Second-order bounds on the dipole moment μ_z of SSO

SSO lies in the yz plane, with z pointing from S′ to O and S on the +y side. It has S–S′ = 1.92 Å, S′–O = 1.48 Å and ∠SS′O = 118°. Ĥ is the Coulomb Hamiltonian of 14 electrons (26 more are frozen) in 10 orbitals: 12a′² 13a′² 14a′² 3a″² 15a′² 4a″² 16a′² of Hartree–Fock (RHF) in cc-pVDZ, and the 3 virtual combinations closest to the STO-3G space. Its rounded integrals define a finite-basis problem, not the continuum one. Energies are in Eh, with totals counted from E(RHF) = −869.845 Eh. The Fock levels are 12a′ −0.821 (38% on S), 13a′ −0.632 (53% on O), 14a′ −0.629 (44% on O), 3a″ −0.601, 15a′ −0.453 (45% on O), 4a″ −0.407 (64% on S), 16a′ −0.400 (87% on S), 5a″ 0.029 (48% on S′), 17a′ 0.277 (50% on S) and 18a′ 0.444 (59% on S′). Percentages are uncertified weights of orbitals on atoms and, below, of vectors in excitations i → a of the RHF determinant (only the largest are listed).

ψ is the lowest of 2528 ¹A′ states (in Cs), and A is the dipole moment μ_z, Σqz over all charges q, about the centre of nuclear charge (in D). Operators are projected on these states. Enclose ⟨A⟩ in ψ with a width quadratic in the error of the trial states φ: configuration interaction truncated by excitation rank. A sharp floor under the second level may be used. Bounds are rounded outwards. Widths are taken from the printed bounds; other table entries, intermediate steps and diagnostics use unrounded values.

As exceptions, shares of the width and ratios quoted in the text come from the printed numbers. The bound s on the sine of φ's angle to ψ is rounded up.

The one-electron matrix of A has the rounded eigenvalues −7.98, −7.13, −7.11, −2.35, −0.29, −0.04, 1.89, 3.78 (×2), 5.71, and the frozen electrons add 13.92. Filling the unrounded ones from either end with 7 pairs gives A₋ = −32.1 ≤ A ≤ A₊ = 39. The second ¹A′ level (72% 4a″ → 5a″), rounded down, is β = 0.119. A verified Cholesky factorization of Ĥ − β plus a rank-one term proves that only ψ lies below it (this step needs the whole matrix, and is not timed below). Let E and a be the means in φ, r = (Ĥ − E)φ, σ = ‖r‖ and f = (A − a)φ. By Temple and Eckart, the sine of φ's angle to ψ is at most s = σ/√(σ² + (β − E)²).

For x ⊥ φ, subtracting [Ĥ, |x⟩⟨φ| − |φ⟩⟨x|] from A leaves ⟨A⟩ unchanged since ψ is an eigenstate (the hypervirial theorem). In φ, the mean becomes a′ = a − 2⟨r, x⟩ and the spread ρ = ‖f − Kx‖, where K is Ĥ − E projected off φ. Splitting ψ along and across φ then puts ⟨A⟩ between a′ ∓ 2sρ + s²(A∓ − a′ ∓ 2σ‖x‖), and solving Kx ≈ f removes the term linear in s.

CISDTQ5 has E = −0.1013 and σ = 0.007858, so s = 0.007858/√(0.007858² + 0.2203²) ≈ 0.0357. It has a = −1.4498, ‖f‖ = 6.049 and ⟨r, f⟩ = 6.31×10⁻⁵. On f, K has mean 0.65815 and root mean square 0.68538, so the best multiple is x = (0.65815/0.68538²) f = 1.40 f, with ρ = 6.049×√(1 − (0.65815/0.68538)²) ≈ 1.69. With x minimizing ρ among m vectors f, Kf, …:
m | ms | ρ | ‖x‖ | a′ | 2sρ | lower | upper
0 | – | 6.05 | 0 | −1.4498 | 0.431 | −1.93 | −0.96
1 | 38 | 1.69 | 8.48 | −1.4500 | 0.120 | −1.61 | −1.27
2 | 95 | 1.28 | 9.22 | −1.4491 | 0.0910 | −1.58 | −1.30
4 | 140 | 0.760 | 10.4 | −1.4501 | 0.0542 | −1.55 | −1.34
8 | 220 | 0.168 | 11.7 | −1.4498 | 0.0120 | −1.51 | −1.38
16 | 330 | 0.00542 | 11.9 | −1.4498 | 0.000386 | −1.490 | −1.397
32 | 540 | 2.16×10⁻⁶ | 11.9 | −1.4498 | 1.54×10⁻⁷ | −1.490 | −1.398

At m = 16 the bounds are −1.4498 − 0.000386 − 0.00127×(30.65 + 0.19) and −1.4498 + 0.000386 + 0.00127×(40.45 + 0.19). The two terms in ρ are then 0.83% of the width, against 89% at m = 0. The last x is 61% 4a″ → 5a″, 8.6% 3a″ → 5a″ and 5.0% 15a′ → 17a′, and its largest contributions to a′ − a are −4.6×10⁻⁵ (14a′² 3a″ 15a′² 4a″ → 5a″² 17a′² 18a′²), 4.5×10⁻⁵ (13a′² 14a′² 3a″² → 5a″² 17a′² 18a′²) and −4.2×10⁻⁵ (13a′ 14a′² 15a′ 4a″² → 5a″² 17a′² 18a′²).

Diagonalization gives −1.450, from which these errors are counted. Each row uses the first m within 15% of its best width, and the last column divides its width by 0.335, the distance from RHF's −1.785 to the uncertified true −1.450 (A₋ or A₊ marks a bound no better than that):
φ | dimension | σ | s | error of a | of the last a′ | width at m = 0 | m used | lower | upper | relative width
RHF | 1 | 0.349 | 0.947 | −0.34 | −0.00029 | 71 | 0 | A₋ | A₊ | 210
CISD | 136 | 0.146 | 0.571 | 0.047 | −0.019 | 39 | 2 | −15 | 15 | 90
CISDT | 604 | 0.0837 | 0.360 | −0.013 | −0.0018 | 19 | 4 | −7 | 5 | 36
CISDTQ | 1528 | 0.0299 | 0.135 | −0.0020 | −0.00050 | 4.7 | 8 | −2.1 | −0.6 | 4.5
CISDTQ5 | 2268 | 0.00786 | 0.0357 | −2.5×10⁻⁵ | −2.4×10⁻⁵ | 0.97 | 16 | −1.490 | −1.397 | 0.28

For RHF the commutator gains less than 15%. From CISD to CISDTQ5, s falls 16-fold, the plain width 40-fold and the corrected one 320-fold. The RHF value, −1.7852, is first excluded by CISDTQ5, and that proves that correlation in this space raises ⟨A⟩ by 0.295 to 0.388 D. ⟨A⟩ is negative, as CISDTQ is the first to prove. Of the uncertified shift, 0.335, changes of occupation (chiefly 3a″ −0.037, 4a″ −0.082, 5a″ +0.123, 17a′ +0.046 and 18a′ +0.034) supply 0.081. The other 0.254 is off-diagonal, A_pq times the density matrix, with its largest terms from 15a′–17a′ (2×2.11×0.0688 ≈ 0.29), 3a″–5a″ (2×1.61×0.0804 ≈ 0.26) and 16a′–18a′ (2×1.79×(−0.0459) ≈ −0.16).

Changing S–S′ from 1.92 Å, with new orbitals, CISDTQ5 gives:
S–S′ | RHF | range | s | m | ρ | a′ | lower | upper
1.70 Å | −2.48 | [−30.2, 38.3] | 0.020 | 16 | 0.0020 | −2.049 | −2.061 | −2.033
2.20 Å | −1 | [−34.9, 39.4] | 0.073 | 16 | 0.0094 | −0.92 | −1.11 | −0.70
2.60 Å | −0.28 | [−40, 39.6] | 0.16 | 16 | 0.048 | −0.7 | −1.7 | 0.3
3.10 Å | −0.86 | [−45, 41.5] | 0.24 | 4 | 0.55 | −1.5 | −4.3 | 1.2

So ⟨A⟩ rises at each step up to 2.20 Å.